Searching for the best lower bound from a fixed number of operators: 4 electrons in 4 orbitals of the molecule CC(=O)NO with its C2–N bond stretched to 2.30 Å

The molecule C₂H₅NO₂ (SMILES CC(=O)NO, with its heavy atoms numbered from the left), with its C2–N bond stretched from 1.35 to 2.30 Å. Bond lengths in Å: C1–C2 1.51; C2–O3 1.22. We keep 4 electrons in 4 localized RHF/6-31G orbitals, and freeze the other 36. Filled in the mean field: 1 = σ(C1–C2), 2 = σ(C2–N). Empty: 3 = σ*(O3–C2–N), 4 = σ*(C1–C2).

Let a_p and b_p remove an up and a down electron from orbital p, and E_pq = a_p†a_q + b_p†b_q. Then H = Σ h_pq E_pq + ½ Σ (pq|rs) (E_pq E_rs − δ_qr E_ps) is defined by these rounded integrals, with h_pq = h_qp and (pq|rs) = (qp|rs) = (rs|pq). Any others are set to zero. That can drop small repulsion integrals, apart from their mean field, which we add to h. With that and the rounding, this H is only a model of the active space. Energies are in millihartree.
h11 = −2129, h22 = −1881, h33 = −1393, h44 = −1120, h12 = −31, h13 = 17, h14 = 130, h23 = 23, h24 = 7, h34 = −134
(11|11) = 688, (11|22) = 285, (11|33) = 405, (11|44) = 617, (22|22) = 599, (22|33) = 437, (22|44) = 271, (33|33) = 497, (33|44) = 375, (44|44) = 613
(12|12) = 14, (13|13) = 29, (14|14) = 145, (23|23) = 112, (24|24) = 15, (34|34) = 27
(11|12) = −23, (11|13) = 24, (11|14) = −47, (11|23) = −80, (11|24) = −35, (11|34) = −30, (22|12) = 25, (22|13) = −21, (22|14) = −40, (22|23) = 121, (22|24) = 42, (22|34) = 39, (33|12) = 19, (33|13) = −15, (33|14) = −91, (33|23) = −16, (33|24) = 17, (33|34) = −5, (44|12) = −26, (44|13) = 20, (44|14) = 8, (44|23) = −66, (44|24) = −38, (44|34) = −29
(12|13) = −17, (12|14) = −20, (12|24) = 2, (12|34) = 12, (13|14) = 3, (13|23) = 3, (13|24) = 4, (13|34) = −21, (14|23) = 30, (14|24) = −16, (14|34) = 9, (23|24) = 24, (23|34) = 25

E₀ is the lowest energy of this finite-basis H for 4 electrons with total spin 0. ⟨H⟩ is linear in the moments γ_pq = ⟨E_pq⟩ and Γ(pq|rs) = ⟨E_pq E_rs⟩ − δ_qr γ_ps, the spin-free one- and two-electron reduced density matrices (RDMs). As H is real, we can take the state to be real, with γ_pq = γ_qp and Γ(pq|rs) = Γ(rs|pq) = Γ(qp|sr). Minimizing ⟨H⟩ over all values of the moments that meet a chosen set of necessary conditions is a semidefinite program, and gives a lower bound (the variational 2-RDM method, or bootstrap).

Our operators are the excitations E_pq, the triplet excitations M_pq = √6 b_p†a_q, the singlet pairs S_pq = b_q a_p + b_p a_q, the triplet pairs T_pq = √6 a_q a_p, the hole pairs S† and T†, and c_p = √2 a_p and c†. The square roots only clear fractions. Averaging a state over all directions of its spin leaves γ and Γ unchanged, so we always do so, for trial states too. Then γ and Γ determine the averages of our operators' products. Normal ordering gives
⟨E_pq†E_rs⟩ = δ_pr γ_qs + Γ(qp|rs)
⟨S_pq†S_rs⟩ = Γ(pr|qs) + Γ(ps|qr)
For holes, add 2δ_pq w_rs + 2δ_rs w_pq − δ_ps w_rq − δ_rq w_ps to each Γ(pq|rs), where w = δ − γ.

The N-representability conditions that we impose are:
- Sum rules, two for the number of electrons and one for the total spin: Σ γ_pp = 4, Σ_r Γ(pq|rr) = 3γ_pq and Σ_r Γ(pr|rq) = 0.
- Box bounds: 0 ≤ γ_pp ≤ 2, 0 ≤ Γ(pp|qq) ≤ 4, and any other γ is within ±1 and Γ within ±2.
- ⟨A†A⟩ ≥ 0 for each single operator A above.
- The square O†O has ⟨O†O⟩ ≥ 0 for every real combination O of the operators in a chosen basis, so that their moment matrix ⟨A†B⟩ is positive semidefinite. It has a block for each type of operator, and the constant 1 counts as type E. Complete blocks give the P (S, T), Q (S†, T†) and G (E, M) conditions.

This H is small enough to diagonalize, so we do that first. To make a trial state, we take the main kets of the exact lowest state, and optimize and round their amplitudes. This trial state, which we don't normalize, gives an upper bound. In its kets, pq creates the singlet pair a_p†b_q† + a_q†b_p†, and pp creates a_p†b_p†.
ψ = 500|11 22⟩ − 47|11 33⟩ − 38|22 44⟩ − 12|11 34⟩ − 11|11 23⟩ − 8|14 23⟩ − 8|22 33⟩ − 5|11 44⟩ − 5|12 44⟩ + 4|33 44⟩ − 3|22 34⟩ + 2|12 33⟩ − 2|13 24⟩ + 2|14 22⟩ − 2|14 33⟩
Its energy is U ≈ −5646.529, and its correlation energy, counted from its first ket, is 26. The orbitals hold 1.99, 1.98, 0.02 and 0.01 electrons. By the gap we mean U minus the lower bound, and by a gain or loss a rise or fall of the lower bound. We also solve with complete blocks beforehand, and use that bound and E₀ to judge our progress and decide when to stop.

We start with these operators in the basis:
Complete blocks: M, S, T, T†
The bound is then −5667.05.

We may add 12 operators, and want the smallest gap. We first choose them greedily. At each step we look for single operators or small groups that would rule out the current minimizer, and shortlist them, mainly by cheap estimates that use ψ. We try each candidate by solving again, and keep the one that raises the bound most per operator. Those that we show or work through are picked afterwards: the winner, and a sample that favours large gains and violations. Choices are made before rounding, and ties or very near ties are broken arbitrarily. Gains, losses and computed bounds follow from the rounded gaps, so a very small gain or loss shows as zero. Moments, matrix entries, weights and other diagnostics are each rounded from unrounded values, so they can disagree in the last digits, or show as zero when small. Numbers are computed in floating point unless they are called proved. Proved bounds are rounded outwards, and the windows between them come from the printed numbers, as do percentages. By the minimizer we mean the optimal moments, taken near their analytic centre if they aren't unique.

The dual solution is a certificate: it writes ⟨H⟩ as the bound plus nonnegative terms, such as weighted squares. A term's slack is its value in ψ, so the slacks add up to the gap and show where the bound, or ψ, falls short. In a tight certificate, an operator's square can therefore have a large weight only if the operator nearly annihilates ψ. A certificate's split into squares isn't unique, so squares that we quote in different places can come from different splits. If a square averages to −v at the minimizer, forcing it up to zero should raise the bound by about kv²/2, where k is its stiffness. A new operator often gains more than that, since it allows other squares too. One extra solve gives the stiffness of every square: 1/k = gᵀ(∇²Φ)⁻¹g, where g is the gradient of that average with respect to the independent moments, and Φ = −μ Σ log det is the interior-point solver's barrier, summed over the blocks and scalar inequalities, at the central path's point with μ = gap/200.

Step 1. The gap is 20.52. We try 15 candidates, and show 7.
Slack in each block or other part of the certificate, leaving out any that rounds to zero: M 11.4, S 4.1, T 2.5, T† 2.5.
Terms with most slack, taking at most one from each block: the square of M12 + 0.52 M13 + 0.38 M14 − 0.13 M33 + … with weight 93 has 5; the square of S44 − 0.44 S34 + 0.12 S11 − 0.09 S23 + … with weight 230 has 2.7.
add | lowest eigenvector of the enlarged matrix | eigenvalue −v | eigenvector's square in ψ | k | kv²/2 | gain
E11, E14, E22, E23 | 0.7 E22 − 0.6 E11 + 0.3 E14 + 0.2 E23 | −0.0058 | 0.028 | 10000 | 0.17 | 0.31
E14, E23, E32, E41 | 0.7 E14 + 0.7 E23 + 0.2 E32 + 0.2 E41 | −0.19 | 0.079 | 520 | 9.4 | 11.63
E14, E32 | E14 + 0.2 E32 | −0.067 | 0.081 | 1300 | 2.9 | 2.70
E14, E32, E41 | E14 + 0.2 E32 + 0.1 E41 | −0.094 | 0.071 | 1300 | 5.7 | 8.34
S11†, S44† | S11† + 0.1 S44† | −0.0091 | 0.010 | 2800 | 0.12 | 0.22
S22†, S33† | S22† + 0.1 S33† | −0.0066 | 0.0080 | 3200 | 0.07 | 0.13
S22†, S33†, S34† | S22† + 0.1 S33† + 0.04 S34† | −0.010 | 0.0036 | 3200 | 0.16 | 0.30
We keep E14, E23, E32 and E41. To see why E14 and E41 go together, note that E14|22 44⟩ = E41|11 22⟩. These kets have amplitudes −38 and 500 in ψ, so they cancel in E14 + 0.076 E41. Its square averages to 0.0020 in ψ, against 0.013 for E14 alone. The new certificate has E41 in the square of E14 + 0.44 E23 + 0.13 E41 + 0.08 E32, with weight 155, and its cross terms with E41 supply 17 of the coefficient 60 of Γ(14|23) in ⟨H⟩.

Step 2. The gap is 8.89. We try 22 candidates, and show 5.
(a) The minimizer has Γ(22|22) = 1.943 (1.976 in ψ), γ22 = 1.967, γ33 = 0.03, Γ(23|23) = −0.22 and Γ(33|33) = 0.03. For O = S22† + 0.1 S33†,
⟨O†O⟩ = [4 − 4γ22 + 2Γ(22|22)] + 0.01[4 − 4γ33 + 2Γ(33|33)] + 0.4Γ(23|23) = 0.018 + 0.039 − 0.088 = −0.031, against 0.0052 in ψ.
Adding S22† and S33† would give the enlarged matrix the lowest eigenvalue −0.034, whose eigenvector's square has stiffness 3400, which suggests a gain of 2.0. They gain 2.13.
(b) The minimizer has Γ(11|11) = 1.945 (1.99 in ψ), Γ(14|14) = −0.22 (−0.15 in ψ; coefficient 145 in ⟨H⟩, counting every term with this moment), γ11 = 1.971, γ44 = 0.03 and Γ(44|44) = 0.03. For O = S11† + 0.1 S44†,
⟨O†O⟩ = [4 − 4γ11 + 2Γ(11|11)] + 0.01[4 − 4γ44 + 2Γ(44|44)] + 0.4Γ(14|14) = 0.006 + 0.039 − 0.088 = −0.043, against 0.0036 in ψ.
Adding S11† and S44† would give eigenvalue −0.042 and stiffness 3300, so we expect 2.9. They gain 3.41.
Gains from other candidates: E11 and E22 → 0.21; E11, E22 and E44 → 1.60; E22 and E44 → 0.14.
We keep S11† and S44†. Note that S11†|22 44⟩ = S44†|11 22⟩. These kets have amplitudes −38 and 500 in ψ, so they cancel in S11† + 0.076 S44†. Its square averages to 0.0013 in ψ, against 0.024 for S11† alone. The new certificate has S44† in the square of S11† + 0.09 S44†, with weight 159, and its cross terms with S44† supply 56 of the coefficient 145 of Γ(14|14) in ⟨H⟩.

Step 3. The gap is 5.48. We try 27 candidates, and show 10.
Terms with most slack: the square of M12 + 0.97 M33 + 0.89 M43 + 0.73 M13 + … with weight 24 has 1.6; the square of S14 + 0.29 S44 + 0.26 S33 − 0.13 S13 + … with weight 221 has 0.5.
(a) The minimizer has Γ(22|22) = 1.955 (1.976 in ψ) and Γ(12|12) = −0.006 (0.005 in ψ; coefficient 14 in ⟨H⟩). For A = S22†, B = S11† and C = S33†,
⟨A†A⟩ = 4 − 4γ22 + 2Γ(22|22) = 0.038
⟨A†B⟩ = 2Γ(12|12) = −0.011, ⟨B†B⟩ = 4 − 4γ11 + 2Γ(11|11) = 0.03
⟨A†C⟩ = 2Γ(23|23) = −0.43, ⟨B†C⟩ = 2Γ(13|13) = −0.14, ⟨C†C⟩ = 4 − 4γ33 + 2Γ(33|33) = 3.93
So O = A + 0.5B + 0.1C has ⟨O†O⟩ = −0.026, against 0.015 in ψ.
Adding S22† and S33† would give eigenvalue −0.035 and stiffness 2100, so we expect 1.3. They gain 1.29, and separately they gain 0.23 and 0.50.
(b) The minimizer has Γ(22|22) = 1.955 (1.976 in ψ) and Γ(12|12) = −0.006 (0.005 in ψ; coefficient 14 in ⟨H⟩). For A = S22†, B = S11†, C = S33† and D = S34†,
⟨A†A⟩ = 4 − 4γ22 + 2Γ(22|22) = 0.038
⟨A†B⟩ = 2Γ(12|12) = −0.011, ⟨B†B⟩ = 4 − 4γ11 + 2Γ(11|11) = 0.030
⟨A†C⟩ = 2Γ(23|23) = −0.43, ⟨B†C⟩ = 2Γ(13|13) = −0.14, ⟨C†C⟩ = 4 − 4γ33 + 2Γ(33|33) = 3.93
⟨A†D⟩ = 2Γ(23|24) = −0.11, ⟨B†D⟩ = 2Γ(13|14) = −0.08, ⟨C†D⟩ = −2γ34 + 2Γ(33|34) = 0.00, ⟨D†D⟩ = 2 − γ33 − γ44 + Γ(33|44) + Γ(34|43) = 1.96
So O = A + 0.6B + 0.1C + 0.1D has ⟨O†O⟩ = −0.040, against 0.016 in ψ.
Adding S22†, S33† and S34† would give eigenvalue −0.044 and stiffness 1900, so we expect 1.8. They gain 2.10, and separately they gain 0.23, 0.50 and 0.28.
Gains from other candidates: E11, E22 and E44 → 0.69; S12† → 0.46; S14† → 0.02; S22† → 0.23; S23† → 0.10; S23† and S33† → 0.65; S33† → 0.50; S34† → 0.28.
We keep S22†, S33† and S34†. Note that S22†|11 33⟩ = S33†|11 22⟩. These kets have amplitudes −47 and 500 in ψ, so they cancel in S22† + 0.094 S33†. Its square averages to 0.0050 in ψ, against 0.040 for S22† alone. The new certificate has S33† in the square of S22† + 0.4 S11† + 0.11 S33† + 0.06 S34† + …, with weight 102, and its cross terms with S33† supply 46 of the coefficient 112 of Γ(23|23) in ⟨H⟩.

Step 4. The gap is 3.38. We try 22 candidates, and show 10.
Slack by part: E 0.45, M 1.69, S 0.80, S† 0.12, T 0.16, T† 0.16.
(a) The minimizer has γ12 = −0.0021 (−0.0004 in ψ; coefficient −62 in ⟨H⟩) and Γ(14|24) = 0.036 (0.020 in ψ; coefficient −32 in ⟨H⟩). For A = S11†, B = S12† and C = S44†,
⟨A†A⟩ = 4 − 4γ11 + 2Γ(11|11) = 0.0288
⟨A†B⟩ = −2γ12 + 2Γ(11|12) = 0.0033, ⟨B†B⟩ = 2 − γ11 − γ22 + Γ(11|22) + Γ(12|21) = 0.011
⟨A†C⟩ = 2Γ(14|14) = −0.324, ⟨B†C⟩ = 2Γ(14|24) = 0.073, ⟨C†C⟩ = 4 − 4γ44 + 2Γ(44|44) = 3.96
So O = A − 0.7B + 0.1C has ⟨O†O⟩ = −0.0059, against 0.0019 in ψ.
Adding S12† would give eigenvalue −0.0075 and stiffness 11000, so we expect 0.31. It gains 0.47.
(b) The minimizer has Γ(14|42) = 0.0029 (−0.0005 in ψ; coefficient −32 in ⟨H⟩) and Γ(14|23) = −0.09 (−0.06 in ψ; coefficient 60 in ⟨H⟩). For A = E14, B = E24, C = E41 and D = E32,
⟨A†A⟩ = γ44 + Γ(14|41) = 0.0176
⟨A†B⟩ = Γ(14|42) = 0.0029, ⟨B†B⟩ = γ44 + Γ(24|42) = 0.0065
⟨A†C⟩ = Γ(14|14) = −0.1620, ⟨B†C⟩ = Γ(14|24) = 0.036, ⟨C†C⟩ = γ11 + Γ(14|41) = 1.98
⟨A†D⟩ = Γ(14|23) = −0.093, ⟨B†D⟩ = Γ(23|24) = −0.050, ⟨C†D⟩ = Γ(14|32) = 0.02, ⟨D†D⟩ = γ22 + Γ(23|32) = 1.97
So O = A − 0.5B + 0.1C + 0.03D has ⟨O†O⟩ = −0.0021, against 0.0020 in ψ.
Adding E24 would give eigenvalue −0.0018 and stiffness 59000, so we expect 0.10. It gains 0.22.
Gains from other candidates: the constant → 0.01; E11 and E22 → 0.43; E11, E22 and E24 → 0.62; E31 → 0.04; E33 → 0.45; S13† → 0.17; S14† → 0.05; S23† → 0.41.
We keep S12†, which puts a singlet pair into σ(C1–C2) and σ(C2–N). Since S12† puts an electron into the nearly full σ(C1–C2), it nearly annihilates ψ, and its square averages to only 0.0014 there. The new certificate has S12† in the square of S11† − 0.79 S22† − 0.43 S12† + 0.08 S44† + …, with weight 85, and its cross terms with S12† supply −12 of the coefficient −32 of Γ(14|24) in ⟨H⟩.

In tables, O combines the new operators, and perhaps some already in the basis, so that its square has a negative average at the minimizer.

Steps 5 and 6, showing only what we keep:
step | gap | add | O | ⟨O†O⟩ | in ψ | gain
5 | 2.912 | E33 | E14 − 0.3 E33 + 0.1 E41 + 0.04 E32 | −0.0035 | 0.0046 | 0.342
6 | 2.570 | S23† | S22† + 0.8 S23† + 0.08 S33† + 0.04 S34† | −0.0054 | 0.0021 | 0.286

With 12 operators added, the bound is −5648.813 and the gap is 2.284.

Later choices can make earlier ones redundant, so we next try swaps. We take out each of the added operators in turn, try up to 20 likely others in its place, and list the best of them. For up to seven rounds we make the best swap, unless it gains very little. After the first round, a table may show only the best swap and a random sample of the others.

Swap 1. The gap is 2.284.
Terms with most slack: the square of E14 + 0.12 E23 + 0.08 E41 − 0.07 E33 + … with weight 374 has 0.5; the square of M33 − 0.72 M22 + 0.42 M44 + 0.38 M43 + … with weight 42 has 0.5.
take out | gap without it | put in | gap then
E14 | 9.40 | E22 | 6.84
E23 | 3.77 | E42 | 3.53
E32 | 10.06 | E24 | 9.31
E33 | 2.676 | E24 | 2.456
E41 | 8.01 | S24† | 7.81
S11† | 3.21 | S24† | 2.791
S12† | 2.513 | S24† | 2.228
S22† | 4.03 | S24† | 3.84
S23† | 2.570 | E24 | 2.314
S33† | 3.88 | S24† | 3.34
S34† | 2.733 | S24† | 2.113
S44† | 2.876 | S24† | 2.389
Without S34†, the minimizer has Γ(22|23) = −0.049 (−0.043 in ψ; coefficient 242 in ⟨H⟩) and Γ(23|42) = −0.006 (−0.001 in ψ; coefficient 48 in ⟨H⟩). For A = S23†, B = S24† and C = S22†,
⟨A†A⟩ = 2 − γ22 − γ33 + Γ(22|33) + Γ(23|32) = 0.0055
⟨A†B⟩ = −γ34 + Γ(22|34) + Γ(23|42) = −0.0098, ⟨B†B⟩ = 2 − γ22 − γ44 + Γ(22|44) + Γ(24|42) = 0.020
⟨A†C⟩ = −2γ23 + 2Γ(22|23) = −0.0117, ⟨B†C⟩ = −2γ24 + 2Γ(22|24) = −0.005, ⟨C†C⟩ = 4 − 4γ22 + 2Γ(22|22) = 0.042
So O = A + 0.5B + 0.3C has ⟨O†O⟩ = −0.0040, against 0.0025 in ψ.
We swap S34† for S24†.

Swap 2. The gap is 2.113.
Slack by part: E 0.42, M 0.62, S 0.26, S† 0.39, T 0.21, T† 0.21.
take out | gap without it | put in | gap then
E14 | 9.49 | E22 | 7.51
E23 | 3.99 | S34† | 3.55
E32 | 10.12 | E24 | 9.32
E33 | 2.716 | E34 | 2.497
E41 | 7.83 | E24 | 7.70
S11† | 3.89 | S34† | 2.791
S12† | 2.675 | S34† | 2.228
S22† | 4.11 | S34† | 3.84
S23† | 3.31 | S34† | 2.478
S24† | 2.733 | S34† | 2.284
S33† | 3.46 | E24 | 3.32
S44† | 3.57 | S34† | 2.389
These swaps would gain very little, if anything, so we stop.

A greedy search favours the blocks that it has already opened. So for each block that lacks more than 4 operators at the start, we also try filling it first, and using the others only once it stops gaining. In both stages we undo any last steps that gain little per operator. These are the operators picked, with the gap after each:
Block E first: E14, E23, E32 and E41 → 8.89; E11, E22, E33 and E44 → 4.32; E43 → 4.06; E12 and E34 → 3.48; E24 → 2.778.
Block S† first: we find no operator or small group in it that is worth adding.
We also try a beam search, with a tighter shortlist. It extends each basis by only its most promising candidates, and keeps the best four such bases of each size, counting those with equal gaps as one. It picks these, with the gap after each: E14, E23, E32 and E41 → 8.89; S11†, S22†, S33† and S44† → 4.19; S23† → 3.79; S24† → 3.11; E33 → 2.675; S12† → 2.113.

We can also work downwards, by completing blocks and then repeatedly dropping the new operators that the certificate needs least, until few enough are left:
blocks completed | new operators | gap with them all | left after pruning | gap
E | 17 | 1.646 | 1, E12, E14, E22, E23, E24, E32, E33, E34, E41, E42, E43 | 2.181
all | 35 | 0.580 | 1, E14, E22, E23, E32, E33, E41, S11†, S22†, S33†, S34†, S44† | 2.612

The best choice that we kept is E14, E23, E32, E33, E41, S11†, S12†, S22†, S23†, S24†, S33† and S44†, with a gap of 2.113 against the greedy 2.284. It has 11 operators in common with the greedy choice.

Completing every block, which gives all of P, Q and G, would leave a gap of 0.580. Adding the T1 and T2 conditions as well, ⟨O†O + OO†⟩ ≥ 0 for every cubic O, would leave 0.109.

The sum-of-squares certificate for the conditions that we chose, rounded to rational numbers and verified in exact arithmetic, proves E₀ ≥ −5648.643. These are some of its main squares:
weight | operator | slack
382 | E14 + 0.11 E23 + 0.08 E41 − 0.07 E33 + … | 0.42
153 | S23† + 0.66 S22† + 0.38 S24† − 0.15 S12† + … | 0.32
125 | S44 + 0.16 S14 − 0.13 S24 − 0.09 S34 + … | 0.10
122 | S11† − 0.44 S12† + 0.12 S22† + 0.09 S44† + … | 0.07
90 | S33 + 0.5 S34 − 0.13 S14 + 0.11 S22 + … | 0.08
64 | M23 + 0.16 M13 − 0.1 M32 + 0.1 M24 + … | 0.05
Since E14 puts an electron into the nearly full σ(C1–C2), it nearly annihilates ψ, and its square averages to only 0.013 there.

With the trial state, we have proved −5648.643 ≤ E₀ ≤ −5646.528, a window of 2.115, or 8.1% of ψ's correlation energy. Our earlier diagonalization gave E₀ ≈ −5646.638, so the lower bound is off by 2.005 and the upper by 0.110.